Free energy of the five-state Potts antiferromagnet on the square lattice with axial second neighbours

The infinite square lattice with axial second neighbours has a site at each integer (x,y). Bonds join sites that differ by (1,0), (0,1) or (2,0). Each site has one of the colours a, b, c, d, e, and δᵢⱼ is 1 for equal colours and 0 otherwise. The Boltzmann weight has a factor (1/10)^δᵢⱼ for each bond. Z sums these weights on a box of N sites with free boundaries. Bound p = lim (ln Z)/N, which is −βf per site.

Bounds are rounded outwards (lower ones down, upper ones up). Gaps and percentages come from the printed numbers, unless stated otherwise.

Label sublattices by x + y mod 3, and give the states a, b, c, d, e independent probabilities (123/169, 1/169, 22/169, 22/169, 1/169) on sublattice 0; (1/169, 1/169, 22/169, 22/169, 123/169) on sublattice 1; (1/169, 123/169, 22/169, 22/169, 1/169) on sublattice 2. By Gibbs–Bogoliubov, p is at least any state's entropy plus its mean log weight, here 0.8228 + 0.1276 ln(1/10), so p ≥ 0.5289.

Order the sites by y, then x, and write the weight as a product of one factor W per site, which depends on that site and on a few earlier ones, its shield. Summing over the last site turns its W into a number R(shield), and so on backwards, so each site multiplies Z by between min R and max R. Moving a positive factor from some sites in one W to their translates in another leaves p unchanged, and can make R more even. Site 0 is the origin, and its shield is the first k of 1, 2, … = (−1,0), (−2,0), (0,−1), (2,−1), (1,−1), (3,−1), (4,−1), (5,−1). Shield states are listed up to permuting the colours.

With nothing moved, only the sites that interact with site 0 matter.
W = (1/10)^(δ₀₁ + δ₀₂ + δ₀₃), so R(aaa) = 0.001 + 4 = 4.001, R(aab) = R(aba) = R(abb) = 0.010 + 0.100 + 3 = 3.110, R(abc) = 3×0.100 + 2 = 2.300.
Hence, rounding outwards, 2.300 ≤ e^p ≤ 4.001, and 0.832 ≤ p ≤ 1.387.

At k = 3, move factors from 1,2 to 0,1.
W = (1/10)^(δ₀₁ + δ₀₂ + δ₀₃) · (4/3)^(δ₀₁ − δ₁₂), so R(aaa) = 0.001 + 4×0.750 = 3.001, R(aab) = 0.010 + 0.075 + 3×0.750 = 2.335, R(aba) = 0.013 + 0.100 + 3 = 3.113, R(abb) = 0.133 + 0.010 + 3 = 3.143, R(abc) = 0.133 + 2×0.100 + 2 = 2.333.
Hence, rounding outwards, 2.333 ≤ e^p ≤ 3.144, and 0.847 ≤ p ≤ 1.146.

At k = 5, move factors from 1,2 to 0,1; 1,3 to 0,5; 1,5 to 0,4 and 2,3 to 0,4.
W = (1/10)^(δ₀₁ + δ₀₂ + δ₀₃) · (6/5)^(δ₀₁ + δ₀₅ − δ₁₂ − δ₁₃) · (14/15)^(δ₀₄ − δ₁₅) · (11/9)^(δ₀₄ − δ₂₃). The 52 sums run from R(abcbc) = 2×0.120 + 0.114 + 2 = 2.354 to R(aabca) = 0.01286 + 0.08929 + 1.01852 + 2×0.89286 ≈ 2.906.
Hence, rounding outwards, 2.354 ≤ e^p ≤ 2.907, and 0.856 ≤ p ≤ 1.068.

Next, arbitrary moved factors are optimized for each side separately, the lower one by a local search. The upper bound is then the Markov entropy decomposition, which replaces the entropy per site by that of a site given its shield. Gaps are relative to Δ = p − 0.2279, the gain over uniformly random states, which is 0.751 at the midpoint of the best bounds.
k | shield states | p ≥ | p ≤ | gap/Δ | time
3 | 5 | 0.847 | 1.144 | 40% | 0.05 s
4 | 15 | 0.858 | 1.138 | 37% | 0.09 s
5 | 52 | 0.876 | 1.022 | 19% | 0.1 s
6 | 202 | 0.954 | 1.018 | 8.5% | 0.2 s
7 | 855 | 0.954 | 1.017 | 8.4% | 0.6 s
8 | 3,845 | 0.954 | 1.003 | 6.5% | 3 s

Adding (3,−1) at k = 6 divides the gap by 2.3, while adding (4,−1) at k = 7 removes 1.6% of it. The Bethe approximation, 1.0141, lies 1.5% of Δ above the best upper bound. At k = 6, the upper bound is 1.387 with nothing moved, no better with one-site factors, 1.032 with pairs, 1.024 with triples and 1.018 with four-site factors, as with all factors. Leaving one site that doesn't interact with site 0 out of the k = 6 shield raises the unrounded upper bound by these shares of Δ: (2,−1) 17%, (1,−1) 16%, (3,−1) 0.49%.

The local distribution that attains the k = 8 upper bound has, uncertified, ⟨δᵢⱼ⟩ = 0.025, against 0.043 in the product state.